A ring of 22 squares around 1/3 of a flux quantum

· · · A B C ·
D E F G H I J
K L ○ ○ ○ M ·
N O ○ P Q R ·
S T U V · · ·

A flux f = 1/3 threads the hole ○, and the lettered unit squares are field-free, with Neumann walls. Bound the lowest eigenvalue λ₁ of the continuum magnetic Laplacian.

Bounds, including those on the difference between two levels, are rounded outwards (lower ones down, upper ones up). Gaps and that difference come from the printed bounds.

For an upper bound, let ψ have constant modulus, and let its phase change only across the strips from the hole to the outside: F, M, Q and U of length 1; AG, BH, KL, NO and PV of length 2; PQR of length 3. They cross at right angles in P and Q, and add like resistors, to Σ1/length = 41/6, so λ₁ ≤ (2π/3)²/(22×41/6) ≤ 0.0292.

From below, split ψ into its means on the squares and a remainder, which costs at least π². That gives 1/λ₁ ≤ 1/a + 1/π², where a is the lowest level of the squares' graph Laplacian, with the phase 2π/3 on TU. Less 0.0158, that matrix has these Gaussian pivots:

square | neighbours | diagonal | pivot
A | B G | 1.9842 | 1.984
B | A C H | 2.9842 | 2.480
C | B I | 1.9842 | 1.581
D | E K | 1.9842 | 1.984
E | D F L | 2.9842 | 2.480
F | E G | 1.9842 | 1.581
G | A F H | 2.9842 | 1.719
H | B G I | 2.9842 | 1.562
I | C H J M | 3.9842 | 2.177
J | I | 0.9842 | 0.525
K | D L N | 2.9842 | 2.329
L | E K O | 2.9842 | 1.666
M | I R | 1.9842 | 1.097
N | K O S | 2.9842 | 2.359
O | L N T | 2.9842 | 1.603
P | Q V | 1.9842 | 1.984
Q | P R | 1.9842 | 1.480
R | M Q | 1.9842 | 0.377
S | N T | 1.9842 | 1.333
T | O S U | 2.9842 | 0.903
U | T V | 1.9842 | 0.876
V | P U | 1.9842 | 0.00080

All 22 are positive, so a > 0.0158 and λ₁ ≥ 0.0157. On Crouzeix–Raviart triangles of diameter h:

h | edges | Liu's bound | linear Ritz | gap/Ritz | time
1 | 149 | 0.0177 | 0.0225 | 21% | 20 ms
1/2 | 562 | 0.0188 | 0.0208 | 9.6% | 50 ms
1/4 | 2180 | 0.01936 | 0.02012 | 3.8% | 80 ms
1/8 | 8584 | 0.01958 | 0.01989 | 1.6% | 0.4 s

Given Liu's bound on a higher level, Lehmann–Goerisch with quartic elements encloses two.

f | graph bound | given | λ₁ | λ₂ | strips' bound
1/10 | 0.00145 | λ₃ ≥ 0.242 | 0.001816 to 0.001817 | 0.1293 to 0.1294 | 3π²/11275 ≤ 0.00263
1/5 | 0.00582 | λ₃ ≥ 0.266 | 0.007226 to 0.007227 | 0.1093 to 0.1094 | 12π²/11275 ≤ 0.0106
3/10 | 0.0128 | λ₃ ≥ 0.293 | 0.01607 to 0.01608 | 0.08723 to 0.08724 | 27π²/11275 ≤ 0.0237
1/3 | 0.0157 | λ₃ ≥ 0.302 | 0.01972 to 0.01973 | 0.08009 to 0.08011 | 4π²/1353 ≤ 0.0292
2/5 | 0.0220 | λ₃ ≥ 0.316 | 0.02781 to 0.02782 | 0.06680 to 0.06682 | 48π²/11275 ≤ 0.0421
9/20 | 0.0265 | λ₃ ≥ 0.322 | 0.03389 to 0.03390 | 0.05848 to 0.05849 | 243π²/45100 ≤ 0.0532
1/2 | 0.0287 | λ₃ ≥ 0.325 | 0.03720 to 0.03721 | 0.05442 to 0.05444 | 3π²/451 ≤ 0.0657

At f = 1/2 they avoid crossing by 0.0172 to 0.0173, and the lower quartic state has these probabilities, in percent and uncertified:

  ·   ·   · 6.4 5.9 5.4   ·
7.1 7.0 6.9 6.4 5.5 4.5 4.6
6.6 6.5   ○   ○   ○ 2.5   ·
5.8 5.4   ○ 0.1 0.2 1.0   ·
5.2 4.2 2.1 0.7   ·   ·   ·